Ground-state phase diagram of the hard-core lattice gas on the 1/5-depleted square lattice

The infinite 1/5-depleted square lattice consists of the integer points (x, y) with x + 2y not divisible by 5, with metric R² = x² + y². Each site has an occupation n = 0 or 1, and H = Σ V nᵢnⱼ − Σ μ nᵢ, counting each pair once, with couplings labelled by symmetry class. No two particles may form a pair of class 1.

class | R² | example | pairs per site
1 | 1 | (1,0) to (2,0) | 1
1′ | 1 | (0,1) to (1,1) | 1/2
2 | 2 | (1,0) to (0,1), ends share no class-1 neighbours | 1
2′ | 2 | (1,0) to (2,1), ends share 2 class-1 neighbours | 1/2

Bound the ground-state energy per site, E₀, for all real V₁′, V₂, V₂′ and μ.

With spatial averages θ = ⟨n⟩ and P = ⟨nᵢnⱼ⟩, the energy per site is E = −μθ + (1/2)V₁′P₁′ + V₂P₂ + (1/2)V₂′P₂′. An inequality that holds in every state of a small cluster can be averaged over all the cluster's symmetry images. That makes it a linear constraint on these moments in any configuration, periodic or not. Below, a, b, c, … are the values on a cluster's sites, in order, and brackets give the classes of their pairs.

On the pair a (1,0), b (2,1) [in class 2′], L₁ = ⟨b(1−a)⟩ = θ − P₂′ ≥ 0.
On the right triangle a (1,0), b (0,1), c (1,1) [ac excluded; bc in class 1′; ab in 2], the integer N = a−b+c has ⟨N⟩ = θ and ⟨N²⟩ = 3θ − 2P₁′ − 2P₂, so N(N−1) ≥ 0 gives L₂ = θ − P₁′ − P₂ ≥ 0.
On the sites of L₂, (a+b+c−1)(a+b+c−2) ≥ 0 gives L₃ = 1 − 3θ + P₁′ + P₂ ≥ 0.
On the square a (1,0), b (2,0), c (1,1), d (2,1) [ab, ac, bd, cd excluded; ad, bc in 2′], N = a+b+c+d has ⟨N⟩ = 4θ and ⟨N²⟩ = 4θ + 4P₂′, so (N−1)(N−2) ≥ 0 gives L₄ = 1 − 4θ + 2P₂′ ≥ 0.
On a (0,−1), b (1,−1), c (1,0), d (2,0), e (−1,1), f (0,1), g (1,1), k (0,2), add these lines, whose means follow the arrows:
  e − (b + c + f) → −2θ
  bc + fg → 2P₁′
  ac + bd + cf + gk → 4P₂
  −(dg + ek) → −2P₂′
  bf − ae → 0, in a further class 4, with R² = 5
Over 75 allowed states the least sum is −1, so L₅ = 1 − 2θ + 2P₁′ + 4P₂ − 2P₂′ ≥ 0.

These, with the obvious P₁′ ≥ 0, P₂ ≥ 0 and P₂′ ≥ 0, enclose a polytope with 9 vertices. As E is linear, its least value at a vertex bounds E₀ from below.

vertex | k with Lₖ = 0 | θ | P₁′ | P₂ | P₂′ | E
I | 1, 2, 3, 4, 5 | 1/2 | 1/2 | 0 | 1/2 | (V₁′ + V₂′ − 2μ)/4
II | 4 | 1/4 | 0 | 0 | 0 | −μ/4
III | 1, 2 | 0 | 0 | 0 | 0 | 0
IV | 1, 2, 3, 4 | 1/2 | 0 | 1/2 | 1/2 | (2V₂ + V₂′ − 2μ)/4
V | 2, 4 | 1/4 | 1/4 | 0 | 0 | (V₁′ − 2μ)/8
VI | 1, 5 | 1/4 | 0 | 0 | 1/4 | (V₂′ − 2μ)/8
VII | 3, 4, 5 | 1/3 | 0 | 0 | 1/6 | (V₂′ − 4μ)/12
VIII | 1, 3, 5 | 3/8 | 0 | 1/8 | 3/8 | (2V₂ + 3V₂′ − 6μ)/16
IX | 2, 4 | 1/4 | 0 | 1/4 | 0 | (V₂ − μ)/4

Periodic structures realize these:
I: particles only where 2x − y ≡ 1, 4 mod 5 (4-site cell).
II: particles only where 2x − y ≡ 1 mod 5 (4-site cell).
III: the empty lattice.
IV: particles only where x + y ≡ 0 mod 2 (8-site cell).
V: particles only where 3x + y ≡ 2, 3 mod 10 (8-site cell).
VI: particles only where 3x + y ≡ 1, 9 mod 10 (8-site cell).
VII: particles only where 2x − y ≡ 1, 4, 8, 12 mod 15 (12-site cell).
VIII: particles only at (1,−1), (−1,0), (3,0), (0,1), (2,2), (0,3), with periods (4,−2), (2,4) (16-site cell).
IX: particles only at (0,−1), (−1,0), (1,0), (0,1), with periods (4,−2), (2,4) (16-site cell).

As all 9 are realized, the bound is always exact. A realized vertex is a ground state wherever no adjacent vertex (in brackets) is lower, for example:
VII: 3V₁′ + 2V₂′ ≥ 2μ (I), μ ≥ V₂′ (II), 3V₂ + V₂′ ≥ μ (IV), V₂′ + 2μ ≥ 0 (VI), 6V₂ + 5V₂′ ≥ 2μ (VIII).
VIII: 4V₁′ + V₂′ ≥ 2V₂ + 2μ (I), 6V₂ + V₂′ ≥ 2μ (IV), 2μ ≥ 2V₂ + V₂′ (VI), 2μ ≥ 6V₂ + 5V₂′ (VII).
IX: V₂ ≤ 0 (II), μ ≥ V₂ (III), V₂ + V₂′ ≥ μ (IV), V₁′ ≥ 2V₂ (V).

The last table starts from the box in which each moment has its own range, and admits the Lₖ by cluster size. It counts the region's vertices and those that a structure realizes. The searches whose results were kept took 0.1 s, with candidate clusters and inequalities already listed.

inequalities | vertices | realized | relative volume
none | 16 | 1 | 512
up to 2 sites | 12 | 1 | 256
up to 3 sites | 7 | 3 | 2.37
up to 4 sites | 8 | 7 | 1.02
up to 8 sites | 9 | 9 | 1.00